Heisenberg network of six spins with a mode that stretches one bond and shortens another

With Pauli matrices X, Y, Z, and no cut-off on the quanta, whose energy is the unit,
H = h + a†a + gV(a + a†), g = 0.6,
h = 0.25(Z₁ + Z₂ + Z₃ + Z₄ + Z₅ + Z₆) + X₁X₂ + Y₁Y₂ + Z₁Z₂ + X₂X₃ + Y₂Y₃ + Z₂Z₃ + X₂X₄ + Y₂Y₄ + Z₂Z₄ + X₂X₅ + Y₂Y₅ + Z₂Z₅ + X₂X₆ + Y₂Y₆ + Z₂Z₆ + X₃X₄ + Y₃Y₄ + Z₃Z₄ + X₃X₅ + Y₃Y₅ + Z₃Z₅ + X₃X₆ + Y₃Y₆ + Z₃Z₆ + X₄X₅ + Y₄Y₅ + Z₄Z₅ + X₄X₆ + Y₄Y₆ + Z₄Z₆ + X₅X₆ + Y₅Y₆ + Z₅Z₆,
V = −X₂X₅ − Y₂Y₅ − Z₂Z₅ + X₃X₅ + Y₃Y₅ + Z₃Z₅.
Enclose the lowest energy E.

Bounds, which may include a small safety margin, are rounded outwards (lower ones down, upper ones up). Gaps come from the printed numbers.

h has the lowest level −9.000. With |A|² = A†A, dropping |a + gV|² leaves h − 0.36V² ≥ −13.320, where
V² = 6 − 2(X₂X₃ + Y₂Y₃ + Z₂Z₃ + X₂X₅ + Y₂Y₅ + Z₂Z₅ + X₃X₅ + Y₃Y₅ + Z₃Z₅).
The bound ignores the commutators
C = [h, V] = 2i(X₁Y₂Z₅ − X₁Z₂Y₅ − Y₁X₂Z₅ + Y₁Z₂X₅ + Z₁X₂Y₅ − Z₁Y₂X₅),
D = [V, C] = −8(X₁X₂ + Y₁Y₂ + Z₁Z₂ − X₁X₅ − Y₁Y₅ − Z₁Z₅) + 4(X₁Y₂X₃Y₅ − X₁Y₂Y₃X₅ + X₁Z₂X₃Z₅ − X₁Z₂Z₃X₅ − Y₁X₂X₃Y₅ + Y₁X₂Y₃X₅ + Y₁Z₂Y₃Z₅ − Y₁Z₂Z₃Y₅ − Z₁X₂X₃Z₅ + Z₁X₂Z₃X₅ − Z₁Y₂Y₃Z₅ + Z₁Y₂Z₃Y₅),
C†C = 24 − 8(X₁X₂ + Y₁Y₂ + Z₁Z₂ + X₁X₅ + Y₁Y₅ + Z₁Z₅ + X₂X₅ + Y₂Y₅ + Z₂Z₅).

Eigenstates have ⟨[H, Va]⟩ = ⟨(C − V)a − gV²⟩ = 0. Adding cg times this and its adjoint turns the square into |a + g(1 − c)V − gcC|², and leaves h − g²[(1 + c²)V² − c(1 − c)D + c²C†C]. Its lowest level, a lower bound on E for any c, is at least −13.183 at c = 0.02, −13.142 at 0.03, −13.116 at 0.05, −13.355 at 0.1 and −13.915 at 0.15 (near the best of eleven values tried, 30 ms in all). For c = 0.05 the operator is
h − 0.3609V² + 0.0171D − 0.0009C†C = −2.187 + 0.25(Z₁ + Z₂ + Z₃ + Z₄ + Z₅ + Z₆) + 0.8704(X₁X₂ + Y₁Y₂ + Z₁Z₂) + 0.144(X₁X₅ + Y₁Y₅ + Z₁Z₅) + 1.7218(X₂X₃ + Y₂Y₃ + Z₂Z₃ + X₃X₅ + Y₃Y₅ + Z₃Z₅) + X₂X₄ + Y₂Y₄ + Z₂Z₄ + X₂X₆ + Y₂Y₆ + Z₂Z₆ + X₃X₄ + Y₃Y₄ + Z₃Z₄ + X₃X₆ + Y₃Y₆ + Z₃Z₆ + X₄X₅ + Y₄Y₅ + Z₄Z₅ + X₄X₆ + Y₄Y₆ + Z₄Z₆ + X₅X₆ + Y₅Y₆ + Z₅Z₆ + 1.729(X₂X₅ + Y₂Y₅ + Z₂Z₅) + 0.0684(X₁Y₂X₃Y₅ − X₁Y₂Y₃X₅ + X₁Z₂X₃Z₅ − X₁Z₂Z₃X₅ − Y₁X₂X₃Y₅ + Y₁X₂Y₃X₅ + Y₁Z₂Y₃Z₅ − Y₁Z₂Z₃Y₅ − Z₁X₂X₃Z₅ + Z₁X₂Z₃X₅ − Z₁Y₂Y₃Z₅ + Z₁Y₂Z₃Y₅).

The adiabatic bound works with the coordinate q = (a + a†)/2 instead. The zero-point energy of an oscillator of frequency κ gives a†a ≥ (1 − κ²)q² − (1 − κ)/2, and what is left can be minimized at each q. The lowest level of h + 1.2qV is concave in q, so it lies above its chords, and its slope is at most 4.2 in size. At q = −2.8, −2.4, …, 2.8 it is at least −18.592, −16.953, −15.32, −13.695, −12.083, −10.706, −9.666, −9.001, −10.54, −12.156, −13.795, −15.443, −17.096, −18.752, −20.409. With κ = 0.05 the worst piece is −8.816 − 4.14q + 0.9975q² − 0.475, at q ≈ 2.075, so E ≥ −13.587. A finer and wider grid gives −13.586 at κ = 0.05, and a coherent state at q = 2.1 gives E ≤ −13.099.

Ritz gives −10.505 with 1 quantum, −11.401 with 2, −12.380 with 4, −13.019 with 8 and −13.102302 with 16. From below, E ≥ x if every 64×64 pivot Fₙ = h + n − x − (n + 1)g²VFₙ₊₁⁻¹V is positive, where a completed square shows Fₙ ≥ n/2 for large n. With that and Ritz at 43 quanta, E is in [−13.1023294, −13.1023293] (0.2 s). Relative to the shift from h's level (≈ 4.10) the gaps are 5.3% (square), 0.33% (commutator) and 12% (adiabatic).

uncertified means | h | V² | D | C†C
lowest level at c = 0 | −9.00 | 12.00 | 24.00 | 48.00
at c = 0.05 | −8.83 | 12.00 | 4.94 | 48.00
Ritz state, with ⟨a†a⟩ ≈ 4.3 | −8.82 | 12.00 | 4.82 | 48.00

As g varies, with the lower bounds on the left:
g | square | commutator (c) | adiabatic (κ) | E | coherent state
0.15 | −9.270 | −9.236 (0.15) | −9.539 (0.55) | [−9.223, −9.222] | −9.214
0.3 | −10.080 | −9.971 (0.1) | −10.382 (0.2) | [−9.950, −9.949] | −9.939
0.45 | −11.430 | −11.275 (0.05) | −11.712 (0.1) | [−11.243, −11.242] | −11.237
0.6 | −13.320 | −13.116 (0.05) | −13.586 (0.05) | [−13.103, −13.102] | −13.099
0.9 | −18.720 | −18.488 (0.02) | −18.975 (0.05) | [−18.477, −18.476] | −18.475
1.2 | −26.280 | −26.050 (0.01) | −26.526 (0) | [−26.027, −26.026] | −26.016